The vorticity at which a superconducting ring nucleates in a non-uniform field

The linearized Ginzburg–Landau operator H = (−i∇ − A)² + 4r² acts on the continuum ring 2/3 < r < 1, with ∂ψ/∂r = 0 at r = 2/3 and ∂ψ/∂r = 0 at r = 1. The field is B = 8 − 4r², in the hole too, plus a line of 0.5 flux quanta at the centre, so A_φ = 0.5/r + 4r − r³. Which angular factor e^(imφ) has the lowest level E, and what is E?

Bounds, including those on the potential, are rounded outwards (lower ones down, upper ones up). Gaps come from the printed numbers.

The enclosed flux is Φ = 0.5 + 4r² − r⁴ quanta, and sector m has the potential (m − Φ)²/r² + 4r². Since 337/162 ≤ Φ ≤ 3.5, any m < 2 or m > 4 has a higher potential everywhere than the nearer of those two, and can't be lowest. Put r = 2/3 + (1/3)x and call the radial function f(x). For f > 0 obeying the boundary conditions, a sector's lowest level lies within the range of Hf/f (Barta). When its numerator and denominator are expanded in x^j(1 − x)^(n − j), with n the larger degree, Hf/f is a weighted mean of the ratios of their coefficients. Numerical solutions suggest separating the sectors at 3.7.

The potential alone exceeds 4.1 for m = 4.

m = 3: Hf = [−(104976 + 104976x + 26244x²)f″ − (52488 + 26244x)f′ + (42937 − 25280x + 74128x² + 25888x³ − 4700x⁴ − 1664x⁵ + 160x⁶ + 64x⁷ + 4x⁸)f]/(11664 + 11664x + 2916x²), with f′(1) = 0 and f′(0) = 0.
  f = 15 + x² − 2x³ + x⁴, f′ = 2x − 6x² + 4x³,
  Hf/f = (434103 + 565584x + 1364809x² − 720106x³ − 322779x⁴ − 172608x⁵ + 20052x⁶ + 34584x⁷ − 1152x⁸ − 1920x⁹ + 36x¹⁰ + 56x¹¹ + 4x¹²)/(174960 + 174960x + 55404x² − 11664x³ − 8748x⁴ + 5832x⁵ + 2916x⁶).
The ratios are 434103/174960 ≈ 2.481, 5774820/2274480 ≈ 2.539, 36237031/13527324 ≈ 2.679, 139537764/48656376 ≈ 2.868, 362815017/117853056 ≈ 3.079, 665550720/202469544 ≈ 3.287, 878305950/252948420 ≈ 3.472, 836762400/231542064 ≈ 3.614, 569236977/154142676 ≈ 3.693, 268735644/72800856 ≈ 3.691, 83221911/23164704 ≈ 3.593, 15090300/4461480 ≈ 3.382, 1200663/393660 ≈ 3.050, all below 3.7.

m = 2: Hf = [−(104976 + 104976x + 26244x²)f″ − (52488 + 26244x)f′ + (20905 + 47296x + 81904x² + 20704x³ − 5348x⁴ − 1664x⁵ + 160x⁶ + 64x⁷ + 4x⁸)f]/(11664 + 11664x + 2916x²).
  f = 23 − 3x² + 2x³, f′ = −6x + 6x²,
  Hf/f = (1110671 + 772880x + 561365x² − 96278x³ − 274124x⁴ + 63424x⁵ + 61132x⁶ − 4232x⁷ − 3716x⁸ + 128x⁹ + 116x¹⁰ + 8x¹¹)/(268272 + 268272x + 32076x² − 11664x³ + 14580x⁴ + 5832x⁵).
The ratios are 1110671/268272 ≈ 4.14, 12990261/3219264 ≈ 4.04, 69377070/17469756 ≈ 3.97, 222996322/56614140 ≈ 3.94, 478431822/121798404 ≈ 3.93, 718038234/182754468 ≈ 3.93, 767921256/195275772 ≈ 3.93, 584477208/148689756 ≈ 3.93, 310034223/79125660 ≈ 3.92, 109149525/28049004 ≈ 3.89, 22967874/5966136 ≈ 3.85, 2191374/577368 ≈ 3.80, all above 3.7.

So the ground state has m = 3. Polynomials fitted to flatten Hf/f about the numerical energies, checked exactly, for it and for m = 2, which lies about 0.699 higher:
degree | E ≥ | E ≤ | m = 2 level ≥ | ≤ | E's gap/splitting | seconds
3 | 2.8 | 4.1 | 3.88 | 4.02 | 1.9 | 0.01
4 | 3.10 | 3.37 | 3.888 | 3.975 | 0.39 | 0.01
6 | 3.2293 | 3.2332 | 3.92941 | 3.93007 | 0.0056 | 0.01
8 | 3.23113 | 3.23126 | 3.9297370 | 3.9297440 | 1.9e-4 | 0.02
11 | 3.23119565 | 3.23119597 | 3.929740395 | 3.929740423 | 4.6e-7 | 0.03

The candidate sectors' lowest levels are about 3.930 (m = 2), 3.231 (m = 3) and 5.411 (m = 4). The commutator bound H ≥ B + 4r² would claim 8, which is false here: it omits a boundary term.

The lowest sector as B is scaled, with the flux line fixed:
factor | m | lower | upper
0.3 | 1 | 2.9500 | 2.9501
0.55 | 2 | 3.0645 | 3.0646
0.85 | 2 | 3.3018 | 3.3019
1 | 3 | 3.2311 | 3.2312
1.1 | 3 | 3.1876 | 3.1877
So E is lower at factor 1 than at 0.85, although the field is stronger.